Local energies of the spin-1 XX chain with rhombic anisotropy

Each site n ∈ ℤ has a spin Sₙ of length 1 (ħ = 1), and

H = Σₙ [SˣₙSˣₙ₊₁ + SʸₙSʸₙ₊₁ − 0.25 [(Sˣₙ)² − (Sʸₙ)²]].

Bound the ground-state energy per site, e, by Barta's inequality with Jastrow functions.

Bounds are rounded outwards (lower ones down, upper ones and ⟨H⟩ up). Gaps come from the printed bounds.

Turning S₁, S₃, … by π about z leaves no positive off-diagonal element. The ground state is then nonnegative, so for any ψ > 0, e is an average of the local energy Hψ/ψ per site over configurations, and at least its minimum. For spins of length s and z component m, put ψ = φ Π √binomial(2s, s + m). A step from m to m ± 1 then contributes s ∓ m in place of a square root. In patterns, +, 0 and − are m = 1, 0 and −1.

For φ = 1 the local energy is −0.25 on the repeated pattern +, −1 on 0, −1.125 on +0, −2.25 on +−, −19/12 on ++− and −1.6875 on +0+−, and a search of all patterns finds nothing lower than −2.25.

For φ = Πₙ u^((Sᶻₙ)²), lowering Sᶻₙ and raising Sᶻₙ₊₁ multiplies φ by u^(−2Sᶻₙ + 2Sᶻₙ₊₁ + 2); lowering Sᶻₙ twice, by 1 (with the values before the move).

pattern | local energy | at u = 5/4
+ | −0.25 | −0.2500
0 | −u² | −1.5625
+0 | −1.125 | −1.1250
+− | −0.25 − 2u⁻² | −1.5300
+000 | −0.5625 − 0.5u² | −1.3438

Each piece of the local energy depends on at most two consecutive spins, so a configuration is a path through overlapping words, and the lowest is a cycle. The table shows a few, including the lowest from a search of them all, the pattern 0, so e ≥ −1.5625. In units of 1/400, the pieces that depend on a word's last spin and on none later add up to −100 on ++, −400 on +0, −612 on +−, −500 on 0+, −625 on 00, −500 on 0−, −612 on −+, −400 on −0, −100 on −−. Each is at least −625.

For φ = Πₙ u^((Sᶻₙ)²) v^(SᶻₙSᶻₙ₊₁), lowering Sᶻₙ and raising Sᶻₙ₊₁ multiplies φ by u^(−2Sᶻₙ + 2Sᶻₙ₊₁ + 2) v^(−Sᶻₙ₋₁ + Sᶻₙ − Sᶻₙ₊₁ + Sᶻₙ₊₂ − 1); lowering Sᶻₙ twice, by v^(−2Sᶻₙ₋₁ − 2Sᶻₙ₊₁).

pattern | local energy | at u = 19/18, v = 6/7
+ | −0.25v⁻⁴ | −0.4632
0 | −u²v⁻¹ | −1.2999
+0 | −0.125 − v | −0.9821
+− | −2u⁻²v³ − 0.25v⁴ | −1.2653
+0− | −2/3 − (2/3)u⁻²v − (1/6)v² | −1.3020
++−− | −0.25 − u⁻²v⁻¹ | −1.2971

With words of four spins, the search finds no cycle below the pattern +0−, so e ≥ −1.3020.

A matrix-product state of bond dimension 32 gives e ≤ −1.198. Each row below optimizes one factor for every product of z components of its type and of even degree. The factors printed above were simplified, so a row of the same type can do better. A gap is the distance to −1.198 as a fraction of |e| ≈ 1.198.

products | factors | e ≥ | gap | some lowest patterns | ⟨H⟩ in ψ | time
one site | 1 | −1.545 | 29% | 0, +− | −1.105 | 0.01 s
pairs, distance ≤ 1 | 2 | −1.301 | 8.6% | 0, +−0, ++−− | −1.179 | 0.02 s
pairs, distance ≤ 2 | 3 | −1.275 | 6.4% | 0, +−, ++−− | −1.1911 | 0.02 s
pairs, distance ≤ 3 | 4 | −1.254 | 4.7% | 0, ++−−, +0−+− | −1.1936 | 0.05 s
pairs, distance ≤ 4 | 5 | −1.247 | 4.1% | +, 0, +− | not computed | 0.3 s
degree ≤ 4, distance ≤ 2 | 8 | −1.251 | 4.4% | 0, +−, ++−− | −1.1930 | 0.04 s
degree ≤ 4, distance ≤ 3 | 17 | −1.227 | 2.4% | 0, +−, +000− | −1.1966 | 0.2 s

So local energies and that state give −1.227 ≤ e ≤ −1.198. The lower bound comes from the optimized factors of the row “degree ≤ 4, distance ≤ 3”, by a separate certificate that is not printed. For comparison, locally translation-invariant density matrices on four spins give e ≥ −1.219 (0.07 s), a gap of 0.021, which is 1.4 times narrower than the 0.029 of local energies. Altogether, with those density matrices, −1.219 ≤ e ≤ −1.198.